The saturation field of the extended Hubbard model on a chain with four-rings and four sites per cell

Spin-½ electrons move on an infinite one-dimensional lattice with sites A, B, C and D in each cell. Each cell's bonds, with the far end's cell offset in brackets, are of five types:
  α: A–C
  β: B–C
  γ: C–D
  δ: A–A(1)
  ζ: A–D(1), D–A(1)
Coordination numbers are 5 for A, 1 for B, and 3 for C and D.

  H = Σ_bonds [−t T_ij + V q_i q_j] + Σ_sites (U/2) q_i²,

with T_ij = Σ_σ (c†_iσ c_jσ + h.c.) and q_i = n_i − 1. Here t = 1, V = 0.5 and U = 4. There is n = 1 electron per site. A field adds −ω times the total Sᶻ. What is the least ω = ω_c at which the state with all spins up is a ground state?

Bounds are rounded outwards (lower ones down, upper ones up), and Lanczos's values of Δ up; a tiny safety margin can shift even round values. Percentages come from the printed bounds.

A lower bound on ω_c. The polarized state cannot hop, and is an eigenstate of H with energy 0 per site. If one flipped spin changes H by Δ, a dilute gas of them wins for ω < −Δ. Apply 3 S⁻_A − S⁻_C + S⁻_D, summed over the cells R with phase exp(ikR) at k = π. Lanczos's recursion from this state has the diagonal elements 0, 3.5, 22154/5571, ≈3.9861, ≈4.0287 and squared couplings 178/11, 22284/979, ≈13.591, ≈12.333. Numbers marked ≈ are rounded from exact fractions, which the later steps use. Two vectors give Δ = 1.75 − √(3.0625 + 178/11) ≤ −2.6368, and further ones −3.7543, −4.0643 and −4.1483.
A larger basis has every configuration, up to translation, that H reaches in a few steps from a flip within one site. With 160 of them, the lowest Δ is about −2.391 at k = 0, −2.312 at π/6, −2.333 at π/3, −2.908 at π/2, −3.563 at 2π/3, −4.033 at 5π/6 and −4.200 at π. At k = π the proved bounds are:
steps | configurations | ω_c is at least
1 | 16 | 2.6550
2 | 38 | 3.7691
3 | 66 | 4.0889
4 | 96 | 4.1647
6 | 160 | 4.2003
9 | 256 | 4.2057
12 | 352 | 4.2060
The flip can also fall apart. A hole at k = π changes H by at most −1.7784, and a distant down electron at k = 0 by at most −1.7784, so ω_c ≥ 3.5568, which is no better.

An upper bound. Spread the terms of one cell of H − ωSᶻ over equivalent places in a cluster operator h, or in several (I, II, …). The whole is then a positive sum of symmetric copies of these, so if all spins up is lowest in each, it is an exact ground state. The table has the least ω for which this was proved, with each type of term's total shared equally and with the shares optimized. In equal sharing, each of several clusters counts once for every symmetric copy that it has per cell. Sites are named by position, so B1 is site B of cell 1.
row | sites | bonds | equal weights | optimized | excess over 4.206 | seconds
(a) | A0 B0 C0; A0 D0 A1; A0 C0 D0 | 1α 1β; 1δ 1ζ; 1α 1γ | 9.051 | 5.595 | 33% | 0.4
(b) | B0 C0 D0; A0 C0 D1; A0 C0 A1 | 1β 1γ; 1α 1ζ; 1α 1δ | 7.829 | 5.923 | 41% | 0.4
(c) | A0 C0 D0 A1; A0 B0 C0 D0 | 1α 1γ 1δ 1ζ; 1α 1β 1γ | 8.156 | 5.488 | 30% | 0.3
(d) | A0 B0 C0 D0 A1 | 1α 1β 1γ 1δ 1ζ | 5.840 | 5.484 | 30% | 0.2
(e) | A0 A1 B1 C1 D1 A2 | 1α 1β 1γ 2δ 2ζ | 5.133 | 5.053 | 20% | 0.5
(f) | A0 B0 C0 D0 A1 C1 D1 | 2α 1β 2γ 1δ 2ζ | 5.251 | 5.249 | 25% | 3
(g) | A0 D0 A1 B1 C1 D1 A2 | 1α 1β 1γ 2δ 3ζ | 5.638 | 4.927 | 17% | 2

Row (d), with sites numbered from 1 as listed, has bonds α 13, β 23, γ 34, δ 15, ζ 45. At ω = 5.49, take
  h = −T_13 − T_23 − T_34 − T_15 − 2 T_45 + 0.212 q_1² + 1.788 q_5² + 2 q_2² + 2 q_3² + 2 q_4² + 0.5 q_1 q_3 + 0.5 q_2 q_3 + 0.5 q_3 q_4 + 0.5 q_1 q_5 + q_4 q_5 − 2.13 Sᶻ_1 − 3.36 Sᶻ_5 − 5.49 Sᶻ_2 − 5.49 Sᶻ_3 − 5.49 Sᶻ_4.
All spins up has −10.98. With Sᶻ lower by ½, 1, 3/2, … the lowest levels exceed that by about 0.41, 0.004, 1.72, 2.77, 5.94, 7.43, 11.55, 13.72, 18.76, 21.96. So ω_c ≤ 5.49. The table's 5.484 has a separate certificate, not shown, with less rounded coefficients.

Row (e) has bonds α 24, β 34, γ 45, δ 12 26, ζ 15 56. At ω = 5.06, take
  h = −T_24 − T_34 − T_45 − (T_12 + T_26)/2 − 2(T_15 + T_56)/2 + 1.056(q_1² + q_6²)/2 + 0.944 q_2² + 2 q_3² + 2 q_4² + 2 q_5² + 0.5 q_2 q_4 + 0.5 q_3 q_4 + 0.5 q_4 q_5 + 0.5(q_1 q_2 + q_2 q_6)/2 + (q_1 q_5 + q_5 q_6)/2 − 3.138(Sᶻ_1 + Sᶻ_6)/2 − 1.922 Sᶻ_2 − 5.06 Sᶻ_3 − 5.06 Sᶻ_4 − 5.06 Sᶻ_5.
All spins up has −10.12. The levels exceed that by about 0.32, 0.003, 1.03, 1.47, 2.98, 3.50, 6.48, 7.65, 11.30, 13.19, 17.62, 20.24. So ω_c ≤ 5.06. The table's 5.053 has a separate certificate.

Row (g) is best, and equal weights reach only 5.133. Result: 4.206 ≤ ω_c ≤ 4.927. So no larger complex can lie more than 0.721 per flip below the best of the trial states. The upper bound comes from row (g), by a separate certificate that is not shown.